Ground-state phase diagram of the Ising model on the rectangular lattice

The infinite rectangular lattice consists of the integer points (x, y), with metric R² = x² + 2y². Each site has a spin σ = ±1, and H = Σ J σᵢσⱼ + Σ Y σᵢσⱼσₖσₗ, counting each pair once, with couplings labelled by symmetry class. Y acts on every image of the rectangle (0,0), (1,0), (0,1), (1,1) (1 per site).

class | R² | example | pairs per site
1 | 1 | (0,0) to (1,0) | 1
2 | 2 | (0,0) to (0,1) | 1

Bound the ground-state energy per site, E₀, for all real J₁, J₂ and Y.

With spatial averages C = ⟨σᵢσⱼ⟩ and U = ⟨σᵢσⱼσₖσₗ⟩, the energy per site is E = J₁C₁ + J₂C₂ + YU. An inequality that holds in every state of a small cluster can be averaged over all the cluster's symmetry images. That makes it a linear constraint on these moments in any configuration, periodic or not. Below, a, b, c, … are the values on a cluster's sites, in order, and brackets give the classes of their pairs.

On the rectangle a (0,0), b (1,0), c (0,1), d (1,1), add these lines, whose means follow the arrows:
  −(ab + cd) → −2C₁
  abcd → U
Over 2⁴ states the least sum is −1, so L₁ = 1 − 2C₁ + U ≥ 0.
On the sites of L₁, add:
  −(ac + bd) → −2C₂
  abcd → U
Over 2⁴ states the least sum is −1, so L₂ = 1 − 2C₂ + U ≥ 0.
On the sites of L₁, add:
  ac + bd → 2C₂
  abcd → U
Over 2⁴ states the least sum is −1, so L₃ = 1 + 2C₂ + U ≥ 0.
On the sites of L₁, add:
  ab + cd → 2C₁
  abcd → U
Over 2⁴ states the least sum is −1, so L₄ = 1 + 2C₁ + U ≥ 0.

These, with the obvious 1 − U ≥ 0, enclose a polytope with 5 vertices. As E is linear, its least value at a vertex bounds E₀ from below.

vertex | k with Lₖ = 0 | C₁ | C₂ | U | E
I | 1, 2 | 1 | 1 | 1 | J₁ + J₂ + Y
II | 1, 3 | 1 | −1 | 1 | J₁ − J₂ + Y
III | 2, 4 | −1 | 1 | 1 | J₂ + Y − J₁
IV | 3, 4 | −1 | −1 | 1 | Y − J₁ − J₂
V | 1, 2, 3, 4 | 0 | 0 | −1 | −Y

Periodic structures realize these:
I: σ = +1 everywhere.
II: σ = −1 only where y ≡ 0 mod 2 (2-site cell).
III: σ = −1 only where x ≡ 0 mod 2 (2-site cell).
IV: σ = −1 only where x + y ≡ 0 mod 2 (2-site cell).
V: σ = +1 only where 2x + y ≡ 0 mod 4 (4-site cell).

As all 5 are realized, the bound is always exact. A realized vertex is a ground state wherever no adjacent vertex (in brackets) is lower:
I: J₂ ≤ 0 (II), J₁ ≤ 0 (III), J₁ + J₂ + 2Y ≤ 0 (V).
II: J₂ ≥ 0 (I), J₁ ≤ 0 (IV), J₂ ≥ J₁ + 2Y (V).
III: J₁ ≥ 0 (I), J₂ ≤ 0 (IV), J₁ ≥ J₂ + 2Y (V).
IV: J₁ ≥ 0 (II), J₂ ≥ 0 (III), J₁ + J₂ ≥ 2Y (V).
V: J₁ + J₂ + 2Y ≥ 0 (I), J₁ + 2Y ≥ J₂ (II), J₂ + 2Y ≥ J₁ (III), 2Y ≥ J₁ + J₂ (IV).

The last table starts from the box in which each moment has its own range, and admits the Lₖ by cluster size. It counts the region's vertices and those that a structure realizes. The searches whose results were kept took 0.5 s.

inequalities | vertices | realized | relative volume
none | 8 | 4 | 3.00
up to 4 sites | 5 | 5 | 1.00